Building the Kantorovich potential of four electrons on 10 sites of a face-centred cubic lattice

A finite lattice model has four electrons, at most one per site. With coordinates in units of 1/√2, the sites are A (1,0,0), B (0,1,0), C (2,1,0), D (1,2,0), E (0,3,0), F (2,0,1), G (1,1,1), H (0,2,1), J (0,3,2), K (2,3,2). The Coulomb pair energy 36/r is rounded to w = 36, 25, 21, 18, 16, 15, 14 at squared distances r² = 1, 2, 3, 4, 5, 6, 7. The mean occupations are ρ = A 0.3, B 0.5, C 0.4, D 0.6, E 0.3, F 0.3, G 0.6, H 0.5, J 0.3, K 0.2. A plan is a mixture of configurations (lists of occupied sites) with these means, and V is the least mean repulsion of any plan. No quantum state with these occupations has less.

The pair energies are
   B  C  D  E  F  G  H  J  K
A 36 36 25 16 36 36 21 14 14
B    25 36 25 21 36 36 18 15
C       36 18 36 36 21 15 18
D          36 21 36 36 21 21
E             14 21 36 25 18
F                36 18 14 16
G                   36 21 21
H                      36 21
J                         25

Given any potential u on the sites, call a configuration's repulsion minus its sum of u its net energy. If c is the lowest of the 210 net energies, averaging gives V ≥ c + Σ u_i ρ_i. Start from the Fermi–Amaldi potential, 3/4 of Σ_{j≠i} w_ij ρ_j, rounded: u = A 77, B 78, C 76, D 80, E 69, F 68, G 83, H 80, J 59, K 54. The lowest is BEFK, with c = 109 − 78 − 69 − 68 − 54 = −160, so V ≥ −160 + 299.9 = 139.9.

If every lowest configuration has at most k electrons in a set S, but ρ(S) > k, raising u on S by δ gains δ(ρ(S) − k), until a fuller configuration ties. Each step scans many sets for an S with a large gain. It lists the configurations that are lowest, then one that ties with them soonest and its present net energy. A site written twice counts double, and is raised by 2δ.
1. S = BDGH has ρ = 2.2 but gets 1 from BEFK. BDFJ has 2 there, at 131 − 78 − 80 − 68 − 59 = −154, so δ = 6. Now u = (77, 84, 76, 86, 69, 68, 89, 86, 59, 54), c = −166, V ≥ 147.1.
2. S = CDG has ρ = 1.6 but gets at most 1 from BDFJ, BEFK. ADGJ has 2 there, at 153 − 77 − 86 − 89 − 59 = −158, so δ = 8. Now u = (77, 84, 84, 94, 69, 68, 97, 86, 59, 54), c = −174, V ≥ 151.9.
3. S = FGH has ρ = 1.4 but gets 1 from ADGJ, BDFJ. DFGJ has 2 there, at 149 − 94 − 68 − 97 − 59 = −169, so δ = 5. Now u = (77, 84, 84, 94, 69, 73, 102, 91, 59, 54), c = −179, V ≥ 153.9.
4. S = ABCH has ρ = 1.7 but gets at most 1 from ADGJ, BDFJ, DFGJ, DFHK. ADFH has 2 there, at 157 − 77 − 94 − 73 − 91 = −178, so δ = 1. Now u = (78, 85, 85, 94, 69, 73, 102, 92, 59, 54), c = −180, V ≥ 154.6.
5. S = BDGH has ρ = 2.2 but gets 2 from ADFH, ADGJ, ADHK, BCEG, BCGJ, BCHK, BDFJ, CEGH, CGHK, DFHK. DFGH has 3 there, at 183 − 94 − 73 − 102 − 92 = −178, so δ = 2. Now u = (78, 87, 85, 96, 69, 73, 104, 94, 59, 54), c = −184, V ≥ 155.
6. S = ABBDEGHHJ has ρ = 4.1 but gets at most 4 from ADFH, ADGJ, ADHK, BCEG, BCGJ, BCHK, BDFJ, CEGH, CGHK, DFGH, DFHK. ADGH has 5 there, at 190 − 78 − 96 − 104 − 94 = −182, so δ = 2. Now u = (80, 91, 85, 98, 71, 73, 106, 98, 61, 54), c = −192, V ≥ 155.2.

The lowest configurations can now be mixed into ρ, and such a plan attains the bound:
probability | configuration | repulsion | sum of u
0.2 | ADHK | 25 + 21 + 14 + 36 + 21 + 21 = 138 | 330
0.2 | BCEG | 25 + 25 + 36 + 18 + 36 + 21 = 161 | 353
0.1 | ADGJ | 25 + 36 + 14 + 36 + 21 + 21 = 153 | 345
0.1 | BCGJ | 25 + 36 + 18 + 36 + 15 + 21 = 151 | 343
0.1 | BDFH | 36 + 21 + 36 + 21 + 36 + 18 = 168 | 360
0.1 | BDFJ | 36 + 21 + 18 + 21 + 21 + 14 = 131 | 323
0.1 | CEGH | 18 + 36 + 21 + 21 + 36 + 36 = 168 | 360
0.1 | DFGH | 21 + 36 + 36 + 36 + 18 + 36 = 183 | 375
Hence V = 0.2·138 + 0.2·161 + 0.1·153 + 0.1·151 + 0.1·168 + 0.1·131 + 0.1·168 + 0.1·183 = 155.2, which is 44.92 below the mean field, Σ_{i<j} w_ij ρ_i ρ_j = 200.12. Relative to that 44.92, the gap was 34% initially, 18% after step 1, 2.9% after step 3 and 0.45% after step 5.